Weighted clusters for the spin-1/2 XY model on the triangle-decorated honeycomb lattice, J = (−1, −0.6), Δ = 0

Spins 1/2 sit on the infinite honeycomb lattice with an extra site joined to both ends of every bond. Its 2D cell has five sites (A1, A2, B1 to B3), and A2(−1,0) is A2 shifted by (−1,0) cells. Each cell's nine bonds form two symmetry classes:
class 1, J₁ = −1: A1–A2, A1–A2(−1,0), A1–A2(0,−1) (original bonds, making a connected net)
class 2, J₂ = −0.6: A1–B1(0,−1), A1–B2, A1–B3(−1,0), A2–B1, A2–B2, A2–B3 (making a connected net)
H = Σ J (SˣᵢSˣⱼ + SʸᵢSʸⱼ + Δ SᶻᵢSᶻⱼ) counts each bond once, with Δ = 0 and ħ = 1. Bound the ground-state energy per site, e.

Bounds are rounded outwards (lower ones down, upper ones up). Unless stated otherwise, gaps and percentages come from the printed numbers.

Let t₁, t₂ be the means of ⟨SˣSˣ + SʸSʸ⟩ over each class and z₁, z₂ those of ⟨SᶻSᶻ⟩ over each class. Then e = −0.6 t₁ − 0.72 t₂. One bond splits by its total Sᶻ, with levels −0.5, 0.5, 0 in class 1; −0.3, 0.3, 0 in class 2. Term by term, e ≥ −(3/5) × 0.5 − (6/5) × 0.3 = −0.6600.

Any state bounds e from above. These repeat a unit along the given cell vectors, perhaps with commuting or disjoint gates on top, so that interval arithmetic can evaluate them on the infinite lattice.
optimized unit | repeated by | e ≤
five unentangled spins | (1,0) (0,1) | −0.33 + 10⁻⁶
five spins with 9 commuting gates exp(−iθSᶻSᶻ), one a bond, in local axes | (1,0) (0,1) | −0.3531
one 15-site cluster | (1,1) (1,−2) | −0.3488
one 15-site cluster joined by three 4-site gates | (1,1) (1,−2) | −0.3552

For Anderson's cluster bound, spread one cell's total couplings, −3 for t₁, −3.6 for t₂, 0 for z₁ and 0 for z₂, over the matching terms in a cluster, to make an operator W. Averaged over its symmetry copies, ⟨W⟩ = 5e in the ground state, so e ≥ λ/5 for its lowest eigenvalue λ. The weights can be tuned, and other terms added with weights that cancel over equivalent places, since neither changes that average. These are six of 44 clusters tried with tuned weights, each the best trade-off of bound and simplicity in its size range, except V, picked as a weaker contrast:
I, A1 with four of its six neighbours: A1, B1(0,−1), B3(−1,0), A2(−1,0), A2(0,−1)
II, A1 with its six neighbours: A1, B2, B1(0,−1), B3(−1,0), A2, A2(−1,0), A2(0,−1)
III, B1 with its two neighbours and six further sites: B1, A1(0,1), A2, B2, B3, A1, A1(1,0), B2(0,1), B3(−1,1)
IV, B1 with its two neighbours and eight further sites: B1, A2, A1(0,1), B2, B3, B2(0,1), B3(−1,1), A1, A1(1,0), A2(0,1), A2(−1,1)
V, a class-1 hexagon with six of its 18 neighbours: A1, A2, A1(1,0), A2(1,−1), A1(1,−1), A2(0,−1), B1, B2(1,0), B2(0,−1), B3(−1,0), B3(1,−1), B1(1,−2)
VI, B1 with its two neighbours and ten further sites: B1, A1(0,1), A2, B2, B3, A1, A1(1,0), B2(0,1), B3(−1,1), A2(0,1), A2(−1,1), B2(1,0), B3(−1,0)

The table has certified lower bounds on e, with the number of free weights in brackets. The gap is from a row's best bound to the best trial state's energy, relative to that energy's magnitude, 0.3552.
cluster | sites | bonds by class | equal weights | tuned weights | added pair terms | added four-site terms | gap | seconds
I | 5 | 2+4 | −0.4123 | −0.4026 (2) | none free | none free | 13% | <0.1
II | 7 | 3+6 | −0.3955 | −0.3809 (2) | none free | none free | 7.2% | 0.2
III | 9 | 3+8 | −0.3863 | −0.3752 (10) | −0.3728 (24) | not run | 5.0% | 0.8
IV | 11 | 5+10 | −0.3865 | −0.3700 (6) | −0.3683 (14) | not run | 3.7% | 1
V | 12 | 6+6 | −0.4212 | none free | none free | none free | 19% | 0.5
VI | 13 | 5+12 | −0.3817 | −0.3684 (16) | −0.3659 (56) | not run | 3.0% | 23
On VI, tuned weights close 50% of the gap from −0.3817 and added pair terms 9.4%. The 11 sites of IV beat the 12 of V by 0.0529.

Number the sites of IV from 1 to 11. Each row's terms share its weight evenly.
for | terms | equal weight | mean in a ground state of that W | tuned weight
t₁ | 2–3 | −0.6 | 0.238 | −1.9
t₁ | 2–8, 2–9, 3–10, 3–11 | −2.4 | 0.287 | −1.1
t₂ | 1–2, 1–3 | −0.72 | 0.274 | −1.6
t₂ | 2–4, 2–5, 3–6, 3–7 | −1.44 | 0.268 | −2.2
t₂ | 4–8, 5–9, 6–10, 7–11 | −1.44 | 0.360 | 0.2
z₁ | 2–3 | 0 | −0.027 | −1.2
z₁ | 2–8, 2–9, 3–10, 3–11 | 0 | −0.051 | 1.2
z₂ | 1–2, 1–3 | 0 | −0.037 | −0.7
z₂ | 2–4, 2–5, 3–6, 3–7 | 0 | −0.029 | 0.3
z₂ | 4–8, 5–9, 6–10, 7–11 | 0 | −0.111 | 0.4
Equal weights let t₂ be 0.268 on 2–4 but 0.360 on the equivalent 4–8. Tuning gives these two terms the weights −0.55 and 0.050, and both means become 0.286 in a mixture of the tuned W's lowest states. For total Sᶻ = 1/2, 3/2, 5/2, 7/2, 9/2, W's lowest levels are −1.8502, −1.8062, −1.7024, −1.4968, −0.9965, and no other sector goes below the least of them. With these rounded weights, interval Cholesky factorization proves W ≥ −1.8503, so e ≥ −0.3701. The table's −0.3700 comes from a separate certificate, with the weights tuned to seven decimals.

That optimum still tells apart operators that the lattice makes equivalent. Added terms equalize the sets (a), (b) and (c) in turn, each the best of up to four tried, using four of the eight further free weights.
set | added terms | mean just before its turn | weight
(a) | SˣSˣ + SʸSʸ on 1–8, 1–9, 1–10, 1–11 | 0.261 | 0.5
(a) | SˣSˣ + SʸSʸ on 2–6, 2–7, 3–4, 3–5 | 0.254 | −1
(a) | SˣSˣ + SʸSʸ on 4–9, 5–8, 6–11, 7–10 | 0.268 | 0.5
(b) | SˣSˣ + SʸSʸ on 2–10, 2–11, 3–8, 3–9 | 0.245 | −0.7
(b) | SˣSˣ + SʸSʸ on 8–9, 10–11 | 0.271 | 0.7
(c) | Sᶻ₂Sᶻ₁₀, Sᶻ₃Sᶻ₉, Sᶻ₃Sᶻ₈, Sᶻ₂Sᶻ₁₁ | −0.006 | −0.4
(c) | Sᶻ₈Sᶻ₉, Sᶻ₁₀Sᶻ₁₁ | −0.002 | 0.4
The ten earlier weights are now 0.4, −3.4, −1.1, −2.8, 0.3, 1.7, −1.7, 0.3, −0.6, 0.3. With this rounding, W ≥ −1.8435, so e ≥ −0.3687, a gain of 0.0014. With unrounded weights, the three steps bring 26%, 56% and 18% of the gain. The table's −0.3683 comes from a separate certificate, with all 14 free weights tuned to seven decimals.

The best lower bound is the table's entry for VI with added pair terms, whose certificate isn't printed. So −0.3659 ≤ e ≤ −0.3552, which is 0.0252 to 0.0359 below the unentangled state's −0.33. Quantum Monte Carlo on 980 sites at temperature 1/40 gives an uncertified −0.3569 ± 0.0001, 84% of the way from the lower bound to the upper.
uncertified mean | optimum of cluster VI | best trial state | difference × coefficient in e
t₁ | 0.2703 | 0.2606 | 0.0058
t₂ | 0.2828 | 0.2762 | 0.0048
z₁ | −0.0317 | −0.0300 | 0.0000
z₂ | −0.0370 | −0.0339 | 0.0000
The last column adds up to 0.0106, which differs from cluster VI's gap of 0.0107 owing to rounding.

Retuning cluster IV, without added terms, at other values of Δ gives these bounds, beside its uncertified means:
Δ | e ≥ | t₁ | t₂ | z₁ | z₂
−0.6 | −0.4020 | 0.27 | 0.29 | −0.04 | −0.04
−0.4 | −0.3907 | 0.27 | 0.29 | −0.04 | −0.04
−0.2 | −0.3800 | 0.27 | 0.29 | −0.04 | −0.04
0.2 | −0.3606 | 0.27 | 0.28 | −0.03 | −0.04
0.4 | −0.3518 | 0.28 | 0.28 | −0.03 | −0.03
0.8 | −0.3365 | 0.27 | 0.28 | −0.02 | −0.03
Used as a trial state at another Δ, the original ground state has energy e + (−0.6 z₁ − 0.72 z₂)(Δ), which can't be below that row's bound. Since e ≤ −0.3552, Δ = 0.8 gives 0.6 z₁ + 0.72 z₂ ≤ (−0.3365 + 0.3552)/(−0.8) ≤ −0.023 and Δ = −0.6 gives 0.6 z₁ + 0.72 z₂ ≥ (−0.4020 + 0.3552)/0.6 ≥ −0.078.